Stark shift of 3-methyl-1,2-butadiene at 50 kV/cm

Treat 3-methyl-1,2-butadiene (SMILES C=C=C(C)C) as a rigid rotor with principal axes a, b and c, ignoring nuclear spin. Its calculated dipole (B3LYP/def2-SVPD) is 0.6 D along the a axis. With no angular momentum about the field, a state is a function of the field's direction n = (x, y, z) in the frame (a, b, c). In GHz, with its rounded rotational constants, a coupling of 0.5034 per D·kV/cm and L = −i n×∇ on the unit sphere,

H = 8.22 L_x² + 3.58 L_y² + 2.62 L_z² − 15.1x.

Bound its lowest eigenvalue E, and how well 50 kV/cm orients the dipole. All claims are about this model, not about experiment.

Bounds, including derived ones and any figure marked "at least", are rounded outwards (lower ones down, upper ones up). Gaps and percentages come from the printed bounds.

The field term alone gives E ≥ −15.1. To use the kinetic energy, take Barta's bound E ≥ min Hψ/ψ with ψ = exp(k·n). The linear part of this local energy is (6.2k_x − 15.1)x, when k_y = k_z = 0, and the rest is −8.22(n×k)_x² − 3.58(n×k)_y² − 2.62(n×k)_z². Cancelling the linear part, with k ≈ (2.44, 0, 0), proves E ≥ −21.3, worse than before. The better choice k = (1.2, 0, 0) has

Hψ/ψ ≈ −7.66x − 3.7728y² − 5.1552z².

Add 5.156(x² + y² + z² − 1), which is zero, and complete the squares:

5.156(x − 0.7428)² + 1.383y² + 0.0008z² − 8.001.

Done in exact fractions, this gives E ≥ −8.002.

From above, k = (1.5, 0, 0) has |⟨n⟩| = coth 2|k| − 1/(2|k|) = 0.671636, with |k| = 1.50000, and energy (0.671636/1.50000)(3.1·1.5² − 15.1·1.5). Hence E ≤ −7.018.

For a convergent ladder, keep the spherical harmonics up to J, and within the rest replace the field term by its minimum, −15.1. That lowers H and leaves only shell J + 1 coupled; higher shells lie above 2.62(J + 2)(J + 3) − 15.1. At J = 0 the coupled levels solve E = −15.1²/[3(−8.90 − E)], the rest of shell 1 lies at −4.26 and −3.30, and the bound is the least of all these.

J | lower | Ritz (upper) | gap/|E| | time
0 | −15 | 0 | 212% | 7 ms
1 | −8.3 | −6.1 | 31% | 4 ms
2 | −7.093 | −7.014 | 1.1% | 5 ms
3 | −7.0657 | −7.0642 | 0.021% | 6 ms
4 | −7.065315 | −7.065303 | 0.00017% | 6 ms
5 | −7.0653125 | −7.0653124 | 1.4×10⁻⁶% | 9 ms

So the exponentials miss E by 13% from below and 0.67% from above, and the ladder passes them at J = 2 and J = 3. Second-order perturbation theory, −(15.1²/6.2)/3 = −12.26, is too low by at least 5.1. Harmonic libration about the field, with quanta 8.895 and 10.40, gives half their sum less 15.1, or −5.453, too high by at least 1.6.

E is concave in the field, and its slope against the relative field is −15.1⟨cos⟩, for the angle between dipole and field. At 49.5 and 50.5 kV/cm it is at least −6.96346 and −7.16744, against at most −7.06531 midway. So (−6.96346 + 7.06531)/0.01 ≤ 15.1⟨cos⟩ ≤ (−7.06531 + 7.16744)/0.01, and for 3-methyl-1,2-butadiene ⟨cos⟩ lies in [0.6745, 0.6764]. The next eigenvalue of this H, 6.2 above E without a field, lies in [7.388124, 7.388126] by the last row's matrices, which is 14.4534 to 14.4535 above it.

Gaps and ratios use the printed bounds unless stated. Intermediate decimals and uncertified values are each rounded from full precision. The comparisons with E use the table's best bounds, which are tighter than the worked exponentials'.